A few dressed operators in place of all of T1 and T2: 10 electrons in 8 orbitals of the cation O=C=C=[OH+] with its O1–C2 bond stretched to 1.35 Å

The cation C₂HO₂⁺ (SMILES O=C=C=[OH+], with its heavy atoms numbered from the left), with its O1–C2 bond stretched from 1.14 to 1.35 Å. It lies in the xy plane. Bond lengths in Å: C2–C3 1.34. We keep 10 electrons in 8 atom-centred combinations of RHF/cc-pVDZ orbitals, and freeze the other 18. They are 1 = sp(O1→C2), 2 = sp(C2→O1), 3 = s(O1), 4 = p(O1), 5 = pz(O1), 6 = pz(C2), 7 = p(C2), 8 = sp(C3).

H = Σ h_pq E_pq + ½ Σ (pq|rs)(E_pq E_rs − δ_qr E_ps), where E_pq = a_p†a_q + b_p†b_q, and a and b annihilate up and down electrons. Our bounds are for this finite model, defined by these rounded integrals, with h_pq = h_qp, (pq|rs) = (qp|rs) = (rs|pq) and all others zero. Repulsion integrals under 5 were replaced by their mean field. All energies are in millihartree.
h11 = −6357, h22 = −4901, h33 = −6017, h44 = −5742, h55 = −5669, h66 = −4197, h77 = −4112, h88 = −2977, h12 = −514, h13 = −412, h14 = 5, h17 = −88, h18 = 17, h23 = −142, h24 = −18, h27 = 8, h28 = −13, h34 = −5, h37 = −23, h38 = 3, h47 = −112, h48 = −7, h56 = −37, h78 = −90
(11|11) = 1074, (11|22) = 568, (11|33) = 738, (11|44) = 810, (11|55) = 795, (11|66) = 409, (11|77) = 394, (11|88) = 217, (22|22) = 809, (22|33) = 396, (22|44) = 451, (22|55) = 444, (22|66) = 625, (22|77) = 612, (22|88) = 299, (33|33) = 884, (33|44) = 763, (33|55) = 752, (33|66) = 310, (33|77) = 298, (33|88) = 184, (44|44) = 813, (44|55) = 721, (44|66) = 346, (44|77) = 340, (44|88) = 200, (55|55) = 789, (55|66) = 350, (55|77) = 332, (55|88) = 208, (66|66) = 636, (66|77) = 568, (66|88) = 329, (77|77) = 641, (77|88) = 341, (88|88) = 658
(12|12) = 18, (13|13) = 62, (14|14) = 77, (15|15) = 74, (23|23) = 14, (24|24) = 6, (25|25) = 5, (26|26) = 84, (27|27) = 74, (34|34) = 131, (35|35) = 129, (45|45) = 40, (47|47) = 5, (56|56) = 5, (67|67) = 35, (78|78) = 7
(11|13) = 87, (11|17) = 16, (11|27) = 7, (11|48) = 6, (11|56) = −13, (11|78) = −13, (22|12) = 39, (22|13) = 49, (22|23) = −58, (22|27) = 8, (22|47) = 11, (22|48) = −5, (22|78) = −20, (33|12) = −33, (33|13) = −47, (33|17) = 9, (33|23) = 47, (33|34) = 5, (33|47) = −10, (33|48) = 9, (33|56) = −26, (33|78) = −8, (44|12) = −14, (44|13) = 39, (44|17) = 11, (44|23) = 19, (44|48) = 8, (44|56) = −17, (44|78) = −10, (55|12) = −14, (55|13) = 37, (55|17) = 10, (55|23) = 19, (55|27) = 5, (55|48) = 6, (55|56) = −19, (55|78) = −9, (66|12) = 15, (66|13) = 33, (66|23) = −46, (66|56) = −10, (66|78) = −5, (77|12) = 13, (77|13) = 32, (77|17) = −5, (77|18) = −5, (77|23) = −45, (77|27) = −13, (77|28) = 6, (77|47) = −5, (77|48) = −5, (77|56) = −10, (88|13) = 12, (88|14) = 5, (88|23) = −19, (88|27) = 16, (88|28) = −6, (88|34) = 5, (88|47) = −7, (88|48) = 7
(12|13) = 11, (12|23) = −7, (12|47) = 5, (12|56) = 6, (13|23) = −18, (14|27) = 18, (14|34) = 55, (15|26) = 19, (15|35) = 53, (16|26) = 5, (24|27) = 13, (24|34) = 10, (25|26) = 8, (25|35) = 9, (26|35) = 16, (26|36) = −11, (26|67) = −10, (26|68) = −7, (27|28) = −12, (27|34) = 14, (27|37) = −10, (34|37) = −8, (35|36) = −12

Can we bound the energy E of the lowest singlet to within 1.5 with a few well-chosen sums of cubic operators? The variational 2-RDM (two-electron reduced density matrix) lower bound, or bootstrap, is a semidefinite program. Its unknowns are the one- and two-body moments (expectation values), and it minimizes ⟨H⟩ under conditions that the true state meets. The moments that it finds, the minimizer, need not be those of any state. They can be taken real, and averaged over spin rotations and the changes of orbitals' signs that leave H unchanged. We start with the sum rules ⟨N⟩ = 10, ⟨E_pq N⟩ = 10⟨E_pq⟩ and ⟨S²⟩ = 0, and with ⟨O†O⟩ ≥ 0 for every O that removes two electrons (the P condition), adds two (Q) or moves one (G). The three-index conditions T1 and T2 are large, so we impose them only on a few chosen operators, such as eigenvectors of their matrices at the current minimizer. Each can give a separate inequality, or a row of a small matrix, which covers their combinations too. At each step we try further conditions, shortlist them by their results, and from that list keep the cheapest that meets the target, or else the cheapest that gains at least nine tenths as much as the best.

For orbital 1, say, α1 = a1†a1, β1 = b1†b1, α1′ = 1 − α1, n1 = E11, q1 = n1 − 1, and S1 is its spin. A configuration lists the number of electrons in each orbital. The upper bound comes from a trial state, here the lowest singlet eigenvector, at −31578.73. Its main configurations, with their weights rounded down, are 11221111 19.6%, 20221111 9.6%, 11221102 9.2%, 11222011 5.9%, 02221111 4.7%, 20221102 4.1%. Numbers are computed in floating point unless they are called proved. Proved bounds are rounded outwards. Unproved energies and gains can be off by 1 in their last digit, as we round them so that they add up. Working uses the printed numbers, an expectation value given without working uses the unrounded moments, and a 0 may be a small number rounded.

Step 1. P, Q and G give −31592.99, which leaves a gap of 14.26. We show a few of the moments, rounded, in units of 10⁻³. We mostly pick ones that differ a lot from the trial state's, or that a test below depends on.
moment | meaning | trial state | minimizer
q7q8 | excess electrons in p(C2) times excess electrons in sp(C3) | −277 | −268
S4·S6 | spin correlation of p(O1) and pz(C2) | −8 | −24
S5·S7 | spin correlation of pz(O1) and p(C2) | −26 | −45
S6·S7 | spin correlation of pz(C2) and p(C2) | 24 | 45
S7·S8 | spin correlation of p(C2) and sp(C3) | −370 | −377
E74 | an electron from p(O1) to p(C2) | 454 | 460
E14² | a pair from p(O1) to sp(O1→C2) | −17 | −38
Against the trial state, the minimizer changes the terms of H that move no electrons by −23.2. Among the others, it saves most on moving an electron from p(O1) to p(C2) (−1.9), then a pair from p(O1) to sp(O1→C2) (−1.6), then an electron from s(O1) to sp(C2→O1) (−1.1).

Erdahl's T1 condition is ⟨O†O + OO†⟩ ≥ 0 for any sum O of products of three annihilators. The three-body terms cancel. T2 is like T1, but for products of a creator followed by two annihilators.
We count one eigenvector for each spin multiplet, and mark the quartets with a star. T1's lowest eigenvalues are −15, −11, −9.0, −8.4, −7.7, −6.7, −6.0, −5.5, −5.0, −4.6, −4.6, −4.5*, −4.1, −4.1. T2's lowest eigenvalues are −27, −27, −19, −17, −16, −16, −15, −14, −14, −12, −12, −12, −12*, −11.

To find the numbered tests, we scan thousands of simple three-index inequalities at the minimizer, and pick a few that it breaks, favouring short ones with a large estimated gain.

(1) This tests the amplitude for moving an electron from p(C2) to sp(C3) with the T2 operators u = b8†a4a7, v = b8†a4a8 and w = b5†a5a7, writing (u,v) for ⟨u†v + vu†⟩.
(u,u) = ⟨α4α7β8′ + α4′α7′β8⟩ = ⟨α7 − α4′α7 + α4′β8 − α7β8⟩ = 466 − 120 + 64 − 364 = 46
(v,v) = ⟨α4α8β8′ + α4′α8′β8⟩ = ⟨α8 − α4′α8 + α4′β8 − α8β8⟩ = 645 − 119 + 64 − 338 = 252
(w,w) = ⟨α5β5′α7 + α5′β5α7′⟩ = ⟨β5 − α5β5 + α5α7 − β5α7⟩ = 593 − 262 + 275 − 304 = 302
(u,v) = ⟨a8†a7 − a8†a7α4′ − a8†a7β8⟩ = 401 − (−3) − 291 = 113
(u,w) = ⟨−a5†b8†b5a4⟩ = 13
(v,w) = 0
For O = 16u − 7v − w, (O,O) = 256(46) + 49(252) + 302 − 224(113) − 32(13) + 14(0) = −1302, which is impossible. The trial state gives 770. Mixing in 1302/2072 ≈ 63% of the trial state would repair it, so alone it can close at most that much of the gap.

T2′ extends T2 by letting each of its two squares add its own single annihilators, on any of the same orbitals, to O. Three sets in braces give the orbitals for each of O's three factors. Eigenvectors halfway to the trial state are taken at the mean of its moments and the minimizer's.
A condition's cost is its number of Lagrange multipliers: one for an equation or inequality, and r(r + 1)/2 for each spin block with r rows, which makes 6304 for P, Q and G. Its gain is the rise in the bound when we add it and solve again.
To search for good orbitals for a type of condition, we estimate the gains of many choices, solve with up to three of the most promising, and list the best. Other candidates may just take the orbitals of a numbered test. In all we solve with 12 conditions, and list 11.
condition | cost | gain
lowest T1 eigenvector | 1 | 0.60
lowest T2 eigenvector | 1 | 1.71
(1) alone | 1 | 0.25
12 lowest T1 eigenvectors as separate inequalities | 12 | 2.27
12 lowest T2 eigenvectors as separate inequalities | 12 | 3.26
24 lowest T1 eigenvectors as separate inequalities | 24 | 3.00
12 lowest T1 eigenvectors as one matrix | 67 | 2.96
12 lowest T2 eigenvectors halfway to the trial state as one matrix | 67 | 4.38
12 lowest T2 eigenvectors as one matrix | 78 | 3.51
T2 on {5,6}†{8}{2,4,7,8} | 126 | 0.96
T2′ on the commutators [H, a_p] | 300 | 0.18
We keep the 12 lowest T2 eigenvectors halfway to the trial state as one matrix, and the gap falls to 9.88.

Step 2. The unit is now 10⁻⁴.
moment | meaning | trial state | minimizer
S1·S2 | spin correlation of sp(O1→C2) and sp(C2→O1) | −4108 | −4165
S2·S5 | spin correlation of sp(C2→O1) and pz(O1) | −312 | −407
S5·S7 | spin correlation of pz(O1) and p(C2) | −258 | −370
S6·S7 | spin correlation of pz(C2) and p(C2) | 237 | 340
E14² | a pair from p(O1) to sp(O1→C2) | −169 | −355

T1's lowest eigenvalues are −48, −48, −42, −37, −36, −28, −26, −22, −22, −19*, −19, −17*, −15, −14. T2's lowest eigenvalues are −69, −68, −64, −63, −63, −62, −58, −56, −53, −52, −52, −50, −49, −48. The lowest eigenvector of T2 begins 0.27 a2†b7a7 + 0.23 a2†b6a6 − 0.20 a1†b8a8 − 0.18 a1†a8b7 − 0.17 b1†b8b7. These terms carry 23% of its weight, and on their own give ⟨O†O + OO†⟩ = 183, so the small terms are what makes it negative.

(2) This tests the amplitude for moving two electrons from s(O1) and pz(O1) to sp(C2→O1) and pz(C2) with the T2 operators u = b5†a1a2, v = b1†a1a6 and w = b6†a1a3.
(u,u) = ⟨α1α2β5′ + α1′α2′β5⟩ = ⟨β5 + α1α2 − α1β5 − α2β5⟩ = −1, which is already impossible
(v,v) = ⟨α1β1′α6 + α1′β1α6′⟩ = ⟨β1 − α1β1 + α1α6 − β1α6⟩ = 2544
(w,w) = ⟨α1α3β6′ + α1′α3′β6⟩ = ⟨α1 − α1α3′ − α1β6 + α3′β6⟩ = 3041
(u,v) = ⟨−a6†b5†b1a2⟩ = −86
(u,w) = ⟨−a2†b6†b5a3⟩ = −120
(v,w) = ⟨−a6†b6†b1a3⟩ = −34
For O = 20u + v + w, (O,O) = 400(−1) + 2544 + 3041 + 40(−86) + 40(−120) + 2(−34) = −3123, which is impossible. The trial state gives 7428. So alone it can close at most 3123/10551 ≈ 30% of the gap.

We solve with 11 conditions, and list 10.
condition | cost | gain
(2) alone | 1 | 0.04
12 lowest T1 eigenvectors as separate inequalities | 12 | 0.67
12 lowest T2 eigenvectors as separate inequalities | 12 | 1.30
12 lowest T1 eigenvectors as one matrix | 58 | 1.00
12 lowest T1 eigenvectors halfway to the trial state as one matrix | 58 | 1.42
12 lowest T2 eigenvectors halfway to the trial state as one matrix | 67 | 2.08
12 lowest T2 eigenvectors as one matrix | 78 | 1.70
T1 on {2,7}{2,4,8}{4,7,8} | 181 | 0.19
24 lowest T1 eigenvectors as one matrix | 192 | 1.28
12 lowest T2 eigenvectors in one matrix with those kept | 277 | 1.85
We keep the 12 lowest T2 eigenvectors halfway to the trial state as one matrix, and the gap falls to 7.80.

Step 3.
moment | meaning | trial state | minimizer
S1·S7 | spin correlation of sp(O1→C2) and p(C2) | −160 | −227
S2·S6 | spin correlation of sp(C2→O1) and pz(C2) | 280 | 352
S2·S7 | spin correlation of sp(C2→O1) and p(C2) | 145 | 205
E13 | an electron from s(O1) to sp(O1→C2) | 16 | 22
E74 | an electron from p(O1) to p(C2) | 4544 | 4594

T1's lowest eigenvalues are −29, −26, −23, −21, −19, −17, −16, −14, −14, −12, −10, −9.6, −7.3, −6.0*. T2's lowest eigenvalues are −40, −40, −40, −38, −37, −35, −35, −34, −33, −32, −31, −31, −30, −29.

condition | cost | gain
lowest T1 eigenvector | 1 | 0.24
12 lowest T1 eigenvectors as separate inequalities | 12 | 0.54
12 lowest T2 eigenvectors as separate inequalities | 12 | 0.82
12 lowest T1 eigenvectors halfway to the trial state as one matrix | 67 | 0.81
12 lowest T1 eigenvectors as one matrix | 78 | 0.71
12 lowest T2 eigenvectors as one matrix | 78 | 1.08
12 lowest T2 eigenvectors halfway to the trial state as one matrix | 78 | 1.42
T1 on {5,6}{1,2,3}{1,2,3} | 192 | 0.06
T2′ on the commutators [H, a_p] | 300 | 0.00
12 lowest T2 eigenvectors in one matrix with those kept | 598 | 1.66
We keep the 12 lowest T2 eigenvectors in one matrix with those kept, and the gap falls to 6.14.

Step 4.
moment | meaning | trial state | minimizer
S5·S7 | spin correlation of pz(O1) and p(C2) | −258 | −386
S6·S7 | spin correlation of pz(C2) and p(C2) | 237 | 345
S6·S8 | spin correlation of pz(C2) and sp(C3) | −181 | −292
E13 | an electron from s(O1) to sp(O1→C2) | 16 | 26
E53² | a pair from s(O1) to pz(O1) | −171 | −229
Against the trial state, the minimizer changes the terms of H that move no electrons by −10.6. Among the others, it saves most on moving an electron from s(O1) to sp(O1→C2) (−1.6), then a pair from s(O1) to pz(O1) (−0.8).

T1's lowest eigenvalues are −21, −15, −14, −12, −11, −7.3, −7.0, −5.4*, −5.4, −5.3, −4.2, −4.1, −3.4, −1.4*. T2's lowest eigenvalues are −22, −21, −21, −20, −19, −18, −18, −17, −17, −17, −16, −16, −16, −14. The lowest eigenvector of T2 begins 0.41 b6†b6b5 + 0.30 b5†b6b5 + 0.26 a6†a6b5 − 0.21 b2†b6b2 + 0.19 a5†b6a5. These terms carry 41% of its weight, and on their own give ⟨O†O + OO†⟩ = 3282.

condition | cost | gain
lowest T1 eigenvector | 1 | 0.09
12 lowest T1 eigenvectors as separate inequalities | 12 | 0.21
12 lowest T2 eigenvectors as separate inequalities | 12 | 0.61
7 lowest T1 eigenvectors halfway to the trial state as one matrix | 28 | 0.46
12 lowest T1 eigenvectors as one matrix | 67 | 0.45
12 lowest T2 eigenvectors halfway to the trial state as one matrix | 67 | 1.15
12 lowest T2 eigenvectors as one matrix | 78 | 0.83
T2 on {5,6}†{1,2,3}{1,2,3} | 192 | 0.01
12 lowest T2 eigenvectors in one matrix with those kept | 1084 | 1.14
We keep the 12 lowest T2 eigenvectors halfway to the trial state as one matrix, and the gap falls to 4.99.

Step 5.
moment | meaning | trial state | minimizer
S5·S7 | spin correlation of pz(O1) and p(C2) | −258 | −315
S6·S7 | spin correlation of pz(C2) and p(C2) | 237 | 281
S6·S8 | spin correlation of pz(C2) and sp(C3) | −181 | −222
E13 | an electron from s(O1) to sp(O1→C2) | 16 | 22
E53² | a pair from s(O1) to pz(O1) | −171 | −211

T1's lowest eigenvalues are −15, −13, −8.9, −7.7, −7.5, −7.3, −5.6, −5.3, −5.1*, −3.8, −3.8, −1.7, −0.2*. T2's lowest eigenvalues are −21, −18, −18, −18, −17, −16, −15, −15, −15, −14, −14, −13, −13, −13. The lowest eigenvector of T2 begins 0.31 b6†b6b5 + 0.20 a2†a6b1 + 0.19 a6†a6b5 + 0.17 a1†a5b1 − 0.17 a4†b8a5. These terms carry 23% of its weight, and on their own give ⟨O†O + OO†⟩ = 702.

We solve with 10 conditions, and list 9.
condition | cost | gain
lowest T1 eigenvector | 1 | 0.04
4 lowest T1 eigenvectors halfway to the trial state as one matrix | 10 | 0.17
12 lowest T1 eigenvectors as separate inequalities | 12 | 0.17
12 lowest T2 eigenvectors as separate inequalities | 12 | 0.36
12 lowest T1 eigenvectors as one matrix | 67 | 0.21
12 lowest T2 eigenvectors as one matrix | 78 | 0.41
T1 on {5,6}{1,2,3}{1,2,3} | 192 | 0.03
24 lowest T2 eigenvectors as one matrix | 237 | 0.53
12 lowest T2 eigenvectors in one matrix with those kept | 1659 | 1.03
We keep the 12 lowest T2 eigenvectors in one matrix with those kept, and the gap falls to 3.96.

Step 6.
moment | meaning | trial state | minimizer
q7 | excess electrons in p(C2) | −697 | −576
S2·S8 | spin correlation of sp(C2→O1) and sp(C3) | −93 | −55
S5·S8 | spin correlation of pz(O1) and sp(C3) | 164 | 99
S6·S8 | spin correlation of pz(C2) and sp(C3) | −181 | −136
E74 | an electron from p(O1) to p(C2) | 4544 | 4601

T1's lowest eigenvalues are −7.0, −5.5, −5.5, −4.3, −4.0*, −3.5, −2.4, −1.6, −1.2, −0.8. T2's lowest eigenvalues are −11, −11, −10, −9.9, −9.9, −9.7, −9.7, −8.8, −8.7*, −8.3, −8.1, −7.8, −7.5, −7.3. The lowest eigenvector of T2 begins 0.30 a4†b4a4 + 0.20 b7†b6b5 + 0.19 a4†a6b5 + 0.19 a7†a6b5 − 0.19 a4†b6a6. These terms carry 24% of its weight, and on their own give ⟨O†O + OO†⟩ = 867.

condition | cost | gain
lowest T1 eigenvector | 1 | 0.03
10 lowest T1 eigenvectors as separate inequalities | 10 | 0.06
12 lowest T2 eigenvectors as separate inequalities | 12 | 0.20
10 lowest T1 eigenvectors as one matrix | 46 | 0.08
12 lowest T2 eigenvectors as one matrix | 67 | 0.26
12 lowest T2 eigenvectors halfway to the trial state as one matrix | 67 | 0.48
12 lowest T2 eigenvectors in one matrix with those kept | 2356 | 0.50
We keep the 12 lowest T2 eigenvectors halfway to the trial state as one matrix, and the gap falls to 3.48.

We stop here, at our limit of six steps.

These six additions cost 2525, and fall short of the target. Leaving out each addition in turn would lose 0.00, 0.00, 0.00, 0.00, 1.31 and 0.48. For comparison, P, Q and G would leave 7.58 with all of T1 at a cost of 15792, or 0.96 with all of T2′ at a cost of 164856.

For the conditions that we kept, the Lagrange multipliers write H as a constant plus terms with nonnegative expectation values (a sum-of-squares certificate, too long to print). Rounding them and the trial state, checking in exact arithmetic and rounding the result outwards proves −31582.21 ≤ E ≤ −31578.72.
Evaluating the certificate in the trial state shows where the remaining gap is, rounded so as to add up: 0.10 in P, 0.41 in Q, 0.97 in G, 1.72 in step 5's addition and 0.28 in step 6's addition. The other conditions have under 0.01 each.